A sum of squares for a multi-spin Ising model in a transverse field on an infinite decorated chain of three sites per cell

Each site has a spin ½ with Pauli matrices X, Y, Z, and a string is a product of these. H is the sum of h over all shifts of the site numbers by multiples of 3. Enclose the ground-state energy per cell, e₀, for
  (a) h = −3Z₁Z₂Z₄ + 3Z₂Z₃Z₄Z₅ − 4X₁ − 5X₂ − 4X₃
  (b) h = −Z₁Z₂Z₄ − 2Z₂Z₃Z₄Z₅ − X₁ − 5X₂ − 2X₃
  (c) h = −4Z₁Z₂Z₄ − 2Z₂Z₃Z₄Z₅ − X₁ − 4X₂ − 4X₃

Bounds are rounded outwards (lower ones down, upper ones up). Unless stated otherwise, percentages come from the rounded numbers as printed.

(a) Giving each term its own lowest eigenvalue, e₀ ≥ −19. The aim is to write the energy as a constant plus squares A†A, whose means cannot be negative. H is unchanged by shifts. Average the ground state over them, and write ≃ between operators that then have equal means. In A†A, two strings with real coefficients leave a cross term only if they commute, and a relative factor i reverses that. Take
  A₁ = Z₁Z₂Z₄ + 4Z₂Z₃Z₄Z₅ − 4iZ₂Y₃Z₄Z₅
    A₁†A₁ = 33 + 8Z₁Z₃Z₅ − 32X₃
  A₂ = 3 − 10Z₁Z₂Z₄ + 5iZ₁Y₂Z₄ + 4iZ₁Z₂Y₄ − 3Z₁Z₃Z₅
    A₂†A₂ = 159 − 60Z₁Z₂Z₄ − 18Z₁Z₃Z₅ − 100X₂ − 80X₄ + 60Z₂Z₃Z₄Z₅ + 40X₂X₄ ≃ 159 − 60Z₁Z₂Z₄ − 18Z₁Z₃Z₅ − 100X₂ − 80X₁ + 60Z₂Z₃Z₄Z₅ + 40X₂X₄
Let W = 9A₁†A₁ + 4A₂†A₂, and compare it with the energy term by term:
operator | coefficient in W | in 80h
Z₁Z₂Z₄ | 4·(−60) = −240 | −240
Z₂Z₃Z₄Z₅ | 4·60 = 240 | 240
X₁ | 4·(−80) = −320 | −320
X₂ | 4·(−100) = −400 | −400
X₃ | 9·(−32) = −288 | −320
Z₁Z₃Z₅ | 9·8 + 4·(−18) = 0 | 0
X₂X₄ | 4·40 = 160 | 0
1 | 9·33 + 4·159 = 933 | 0
So 80h ≃ W − 933 − 32X₃ − 160X₂X₄. As ⟨W⟩ ≥ 0 and no string's mean exceeds 1 in size, e₀ ≥ (−933 − 32 − 160)/80 = −225/16 = −14.0625.

For an upper bound, start from the state with X₁ = X₂ = X₃ = 1, repeated every three sites. With c = cos θ and s = sin θ, U = exp(iθG/2) has U†PU = cP + i·sPG if P anticommutes with G. Apply U, with all its repeats, in turn for
  G = Z₁Y₂Z₄, c₁ = 40/41, s₁ = 9/41
  G = Z₂Y₃Z₄Z₅, c₂ = 40/41, s₂ = −9/41
Only products of the fixed strings have nonzero means in the starting state, so ⟨Z₁Z₂Z₄⟩ = s₁ = 9/41, ⟨Z₂Z₃Z₄Z₅⟩ = s₂ = −9/41, ⟨X₁⟩ = c₁²c₂ = 64000/68921, ⟨X₂⟩ = c₁c₂² = 64000/68921, ⟨X₃⟩ = c₂ = 40/41. This gives ⟨h⟩ = −3·(9/41) + 3·(−9/41) − 4·(64000/68921) − 5·(64000/68921) − 4·(40/41) ≤ −13.5769.

Hence −14.0625 ≤ e₀ ≤ −13.5769, a gap of 3.6% of the trial energy's depth below the spectrum's mean (at 0). A ring of 12 sites gives −13.612 (uncertified). Of the unrounded lower bound's slack in that ring, in shares rounded to add up, the squares in turn hold 25%, 53%, and the leftover terms 22%.

(b) Term by term, e₀ ≥ −11. Average as before. Take
  A₁ = 6 − Z₁Z₂Z₄ − 2Z₂Z₃Z₄Z₅ − 5X₂ − X₄
    A₁² = 67 − 12Z₁Z₂Z₄ − 24Z₂Z₃Z₄Z₅ − 60X₂ − 12X₄ + 4Z₁Z₃Z₅ + 10X₂X₄ ≃ 67 − 12Z₁Z₂Z₄ − 24Z₂Z₃Z₄Z₅ − 60X₂ − 12X₁ + 4Z₁Z₃Z₅ + 10X₂X₄
  A₂ = 6 − 6X₃ − Z₁Z₃Z₅
    A₂² = 73 − 72X₃ − 12Z₁Z₃Z₅
Let W = 3A₁² + A₂²:
operator | in W | in 36h
Z₁Z₂Z₄ | 3·(−12) = −36 | −36
Z₂Z₃Z₄Z₅ | 3·(−24) = −72 | −72
X₁ | 3·(−12) = −36 | −36
X₂ | 3·(−60) = −180 | −180
X₃ | −72 | −72
Z₁Z₃Z₅ | 3·4 − 12 = 0 | 0
X₂X₄ | 3·10 = 30 | 0
1 | 3·67 + 73 = 274 | 0
So 36h ≃ W − 274 − 30X₂X₄. Thus e₀ ≥ (−274 − 30)/36 = −76/9 ≥ −8.4445.

For an upper bound, start from the state with X₁ = X₂ = X₃ = 1, repeated every three sites. Apply U, with all its repeats, for
  G = Z₂Z₃Y₄Z₅, c₁ = 40/41, s₁ = 9/41
Then ⟨Z₁Z₂Z₄⟩ = 0, ⟨Z₂Z₃Z₄Z₅⟩ = s₁ = 9/41, ⟨X₁⟩ = ⟨X₃⟩ = c₁ = 40/41, ⟨X₂⟩ = c₁² = 1600/1681. This gives ⟨h⟩ = −2·(9/41) − 40/41 − 5·(1600/1681) − 2·(40/41) ≤ −8.1249.

Hence −8.4445 ≤ e₀ ≤ −8.1249, a gap of 3.9% of the trial energy's depth below the spectrum's mean (at 0). A ring of 12 sites gives −8.229. The squares hold 72%, 19%, and the leftover terms 9%.

(c) Term by term, e₀ ≥ −15. Average as before. Take
  A₁ = 2 − Z₂Z₃Z₄Z₅ − 2X₃
    A₁² = 9 − 4Z₂Z₃Z₄Z₅ − 8X₃
  A₂ = 6 − 4Z₁Z₂Z₄ − 4X₂ − X₄
    A₂² = 69 − 48Z₁Z₂Z₄ − 48X₂ − 12X₄ + 8X₂X₄ ≃ 69 − 48Z₁Z₂Z₄ − 48X₂ − 12X₁ + 8X₂X₄
Let W = 6A₁² + A₂²:
operator | in W | in 12h
Z₁Z₂Z₄ | −48 | −48
Z₂Z₃Z₄Z₅ | 6·(−4) = −24 | −24
X₁ | −12 | −12
X₂ | −48 | −48
X₃ | 6·(−8) = −48 | −48
X₂X₄ | 8 | 0
1 | 6·9 + 69 = 123 | 0
So 12h ≃ W − 123 − 8X₂X₄. Thus e₀ ≥ (−123 − 8)/12 = −131/12 ≥ −10.9167.

For an upper bound, start from the state with X₁ = X₂ = X₃ = 1, repeated every three sites. Apply U, with all its repeats, in turn for
  G = Z₁Y₂Z₄, c₁ = 4/5, s₁ = 3/5
  G = Z₂Y₃Z₄Z₅, c₂ = 40/41, s₂ = 9/41
Then ⟨Z₁Z₂Z₄⟩ = s₁ = 3/5, ⟨Z₂Z₃Z₄Z₅⟩ = s₂ = 9/41, ⟨X₁⟩ = c₁²c₂ = 128/205, ⟨X₂⟩ = c₁c₂² = 1280/1681, ⟨X₃⟩ = c₂ = 40/41. This gives ⟨h⟩ = −4·(3/5) − 2·(9/41) − 128/205 − 4·(1280/1681) − 4·(40/41) ≤ −10.4116.

Hence −10.9167 ≤ e₀ ≤ −10.4116, a gap of 4.9% of the trial energy's depth below the spectrum's mean (at 0). A ring of 12 sites gives −10.458. The squares hold 40%, 26%, and the leftover terms 34%.